Ising sawtooth chain, with J₁, J₂, J₃, J₄ and h

Each cell of an infinite sawtooth chain has spins a and b, each ±1. A prime marks a spin of the previous cell, and a double prime one of the cell before that. The energy is the sum over cells of w = J₁aa′ + J₂(ab + ab′) + J₃aa′b′ + J₄(ba′ + ab″) − h(a + b). Bound the least energy per cell, E₀, over all sequences, for (J₁, J₂, J₃, J₄, h) = (6, 6, 1, −1, 2), (2, 2, 1, 2, 6) and (3, 1, −1, 3, 2).

Write a cell (a, b) as U = ++, X = +−, Y = −+ or D = −−. A sequence is a walk v → v′ on 16 states, the last two cells, and w(x) is the cost of appending x. For any function u, u(v′) − u(v) telescopes, so E₀ ≥ min [w + u(v′) − u(v)] over all steps. Any cycle's mean cost is an upper bound, and the best u reaches the minimum mean cycle.

For (6, 6, 1, −1, 2), no step is cheaper than appending Y to XU, so E₀ ≥ −6 − 12 − 1 − 2 = −21. Howard's policy iteration chooses one step p from each state, at first the cheapest. It keeps the best cycle, reroutes the states that miss it, and solves u(v) = w − (cycle mean) + u(v′) along p. The next round takes the steps of least w + u(v′). The table gives each round's p, after rerouting, and its u.

v | w(U) | w(X) | w(Y) | w(D) | p₁ | u₁ | p₂ | u₂ | p₃ | u₃
UU | 13 | 7 | −19 | −1 | Y | −14 | Y | −10 | Y | −26/3
UX | −1 | −7 | −5 | 13 | X | 0 | U | −4 | U | −4/3
UY | 1 | −9 | −3 | 11 | X | −2 | U | 0 | X | 0
UD | −9 | −19 | 7 | 21 | X | −12 | U | −12 | U | −28/3
XU | 15 | 9 | −21 | −3 | Y | −16 | Y | −12 | Y | −32/3
XX | 1 | −5 | −7 | 11 | Y | 0 | U | −2 | U | 2/3
XY | 3 | −7 | −5 | 9 | X | 0 | U | 2 | X | 2
XD | −7 | −17 | 5 | 19 | X | −10 | U | −10 | U | −22/3
YU | 13 | 7 | −19 | −1 | Y | −14 | Y | −10 | Y | −26/3
YX | −1 | −7 | −5 | 13 | X | 0 | U | −4 | U | −4/3
YY | 1 | −9 | −3 | 11 | X | −2 | U | 0 | X | 0
YD | −9 | −19 | 7 | 21 | X | −12 | U | −12 | U | −28/3
DU | 15 | 9 | −21 | −3 | Y | −16 | Y | −12 | Y | −32/3
DX | 1 | −5 | −7 | 11 | Y | 0 | U | −2 | U | 2/3
DY | 3 | −7 | −5 | 9 | X | 0 | U | 2 | X | 2
DD | −7 | −17 | 5 | 19 | X | −10 | U | −10 | U | −22/3

Gaps are relative to the full range of the energy per cell, from the minimum to the maximum mean cycle, 88/3.
Round 1: repeating (YXX) gives E₀ ≤ −7. A worst step, UX → XU, gives E₀ ≥ −1 − 16 = −17, a gap of 34%.
Round 2: repeating (UY) gives E₀ ≤ −9. A worst step, UY → YX, gives E₀ ≥ −9 − 4 = −13, a gap of 14%.
Round 3: repeating (XUY) gives E₀ ≤ −31/3. Take u = u₃. Then no excess Δ = w + u(v′) − u(v) + 31/3 is negative:

v | u | Δ(U) | Δ(X) | Δ(Y) | Δ(D)
UU | −26/3 | 70/3 | 74/3 | 0 | 26/3
UX | −4/3 | 0 | 16/3 | 26/3 | 52/3
UY | 0 | 8/3 | 0 | 22/3 | 12
UD | −28/3 | 0 | 4/3 | 86/3 | 100/3
XU | −32/3 | 82/3 | 86/3 | 0 | 26/3
XX | 2/3 | 0 | 16/3 | 14/3 | 40/3
XY | 2 | 8/3 | 0 | 10/3 | 8
XD | −22/3 | 0 | 4/3 | 74/3 | 88/3
YU | −26/3 | 70/3 | 74/3 | 0 | 26/3
YX | −4/3 | 0 | 16/3 | 26/3 | 52/3
YY | 0 | 8/3 | 0 | 22/3 | 12
YD | −28/3 | 0 | 4/3 | 86/3 | 100/3
DU | −32/3 | 82/3 | 86/3 | 0 | 26/3
DX | 2/3 | 0 | 16/3 | 14/3 | 40/3
DY | 2 | 8/3 | 0 | 10/3 | 8
DD | −22/3 | 0 | 4/3 | 74/3 | 88/3

Δ vanishes along YX → XU → UY → YX, which repeats (UYX), so E₀ = (6J₄ − J₁ − 2J₂ − 3J₃ − 2h)/3 = −31/3. No other cycle ties. A cheapest fault, …(UYX) UYUYX (UYX)…, pays 8/3 on UY → YU. Now vary h ≥ 0 alone. As E₀ is concave, certificates at the crossings and limits (not shown) prove the whole table.

a ground state | E₀ | range
(UYX) | (−27 − 2h)/3 | 0 ≤ h ≤ 6
(UY) | −7 − h | 6 ≤ h ≤ 24
(U) | 17 − 2h | h ≥ 24

For (2, 2, 1, 2, 6), no step is cheaper than appending U to XD, so E₀ ≥ −2 + 1 − 4 − 12 = −17.

v | w(U) | w(X) | w(Y) | w(D) | p₁ | u₁ | p₂ | u₂
UU | −1 | 3 | −7 | 5 | Y | 2 | Y | 2
UX | −7 | −3 | −1 | 11 | U | 8 | Y | 4
UY | −11 | 1 | −5 | 15 | U | 0 | U | 0
UD | −13 | −1 | −3 | 17 | U | 2 | U | 2
XU | −5 | −1 | −3 | 9 | U | 6 | U | 6
XX | −11 | −7 | 3 | 15 | U | 4 | U | 4
XY | −15 | −3 | −1 | 19 | U | −4 | U | −4
XD | −17 | −5 | 1 | 21 | U | −2 | U | −2
YU | −1 | 3 | −7 | 5 | Y | 2 | Y | 2
YX | −7 | −3 | −1 | 11 | U | 8 | Y | 4
YY | −11 | 1 | −5 | 15 | U | 0 | U | 0
YD | −13 | −1 | −3 | 17 | U | 2 | U | 2
DU | −5 | −1 | −3 | 9 | U | 6 | U | 6
DX | −11 | −7 | 3 | 15 | U | 4 | U | 4
DY | −15 | −3 | −1 | 19 | U | −4 | U | −4
DD | −17 | −5 | 1 | 21 | U | −2 | U | −2

Gaps are relative to the full range, 30.
Round 1: repeating (UY) gives E₀ ≤ −9. A worst step, UX → XY, gives E₀ ≥ −1 − 4 − 8 = −13, a gap of 13%.
Round 2: repeating (UY) gives E₀ ≤ −9. Take u = u₂. Then no excess Δ = w + u(v′) − u(v) + 9 is negative:

v | u | Δ(U) | Δ(X) | Δ(Y) | Δ(D)
UU | 2 | 8 | 14 | 0 | 14
UX | 4 | 4 | 6 | 0 | 14
UY | 0 | 0 | 14 | 4 | 26
UD | 2 | 0 | 10 | 0 | 22
XU | 6 | 0 | 6 | 0 | 14
XX | 4 | 0 | 2 | 4 | 18
XY | −4 | 0 | 14 | 12 | 34
XD | −2 | 0 | 10 | 8 | 30
YU | 2 | 8 | 14 | 0 | 14
YX | 4 | 4 | 6 | 0 | 14
YY | 0 | 0 | 14 | 4 | 26
YD | 2 | 0 | 10 | 0 | 22
DU | 6 | 0 | 6 | 0 | 14
DX | 4 | 0 | 2 | 4 | 18
DY | −4 | 0 | 14 | 12 | 34
DD | −2 | 0 | 10 | 8 | 30

Δ vanishes along UY → YU → UY, which repeats (UY), so E₀ = −J₁ − J₃ − h = −9. No other cycle ties. A cheapest fault, …(UY) YUY (UY)…, pays 4 on UY → YY. Now vary J₂ alone.

a ground state | E₀ | range
(U) | 2J₂ − 5 | J₂ ≤ −2
(UY) | −9 | −2 ≤ J₂ ≤ 3
(X) | −3 − 2J₂ | J₂ ≥ 3

For (3, 1, −1, 3, 2), no step is cheaper than appending U to XD, so E₀ ≥ −3 − 1 − 6 − 4 = −14.

v | w(U) | w(X) | w(Y) | w(D) | p₁ | u₁ | p₂ | u₂ | p₃ | u₃
UU | 6 | 2 | −4 | −4 | Y | 2 | D | 6 | D | 6
UX | 6 | 2 | −4 | −4 | Y | 0 | D | 0 | D | 0
UY | −4 | 4 | −6 | 6 | Y | 0 | U | 28/3 | U | 28/3
UD | −8 | 0 | −2 | 10 | U | 0 | U | 8/3 | U | 8/3
XU | 0 | −4 | 2 | 2 | X | 2 | X | 10/3 | X | 10/3
XX | 0 | −4 | 2 | 2 | D | 2 | D | 6 | D | 6
XY | −10 | −2 | 0 | 12 | U | −2 | X | 16/3 | U | 10/3
XD | −14 | −6 | 4 | 16 | U | −6 | U | −10/3 | U | −10/3
YU | 6 | 2 | −4 | −4 | Y | 2 | D | 6 | D | 6
YX | 6 | 2 | −4 | −4 | Y | 0 | D | 0 | D | 0
YY | −4 | 4 | −6 | 6 | Y | 0 | U | 28/3 | U | 28/3
YD | −8 | 0 | −2 | 10 | U | 0 | U | 8/3 | U | 8/3
DU | 0 | −4 | 2 | 2 | X | 2 | X | 10/3 | X | 10/3
DX | 0 | −4 | 2 | 2 | X | 4 | D | 6 | D | 6
DY | −10 | −2 | 0 | 12 | U | −2 | X | 16/3 | U | 10/3
DD | −14 | −6 | 4 | 16 | U | −6 | U | −10/3 | U | −10/3

Gaps are relative to the full range, 70/3.
Round 1: repeating (Y) gives E₀ ≤ −6. A worst step, UX → XD, gives E₀ ≥ −4 − 6 = −10, a gap of 17%.
Round 2: repeating (DUX) gives E₀ ≤ −22/3. A worst step, XY → YU, gives E₀ ≥ −10 + 6 − 16/3 = −28/3, a gap of 8.6%.
Round 3: repeating (DUX) gives E₀ ≤ −22/3. Take u = u₃. Then no excess Δ = w + u(v′) − u(v) + 22/3 is negative:

v | u | Δ(U) | Δ(X) | Δ(Y) | Δ(D)
UU | 6 | 40/3 | 10/3 | 20/3 | 0
UX | 0 | 50/3 | 46/3 | 20/3 | 0
UY | 28/3 | 0 | 2 | 4/3 | 20/3
UD | 8/3 | 0 | 32/3 | 6 | 34/3
XU | 10/3 | 10 | 0 | 46/3 | 26/3
XX | 6 | 14/3 | 10/3 | 20/3 | 0
XY | 10/3 | 0 | 2 | 40/3 | 56/3
XD | −10/3 | 0 | 32/3 | 18 | 70/3
YU | 6 | 40/3 | 10/3 | 20/3 | 0
YX | 0 | 50/3 | 46/3 | 20/3 | 0
YY | 28/3 | 0 | 2 | 4/3 | 20/3
YD | 8/3 | 0 | 32/3 | 6 | 34/3
DU | 10/3 | 10 | 0 | 46/3 | 26/3
DX | 6 | 14/3 | 10/3 | 20/3 | 0
DY | 10/3 | 0 | 2 | 40/3 | 56/3
DD | −10/3 | 0 | 32/3 | 18 | 70/3

Δ vanishes along XD → DU → UX → XD, which repeats (UXD), so E₀ = (2J₂ + 3J₃ − J₁ − 6J₄)/3 = −22/3. No other cycle ties. A cheapest fault, …(UXD) UXYUDUXD (UXD)…, pays 20/3 on UX → XY. Now vary h ≥ 0 alone.

a ground state | E₀ | range
(UXD) | −22/3 | 0 ≤ h ≤ 16/3
(UY) | −2 − h | 16/3 ≤ h ≤ 12
(U) | 10 − 2h | h ≥ 12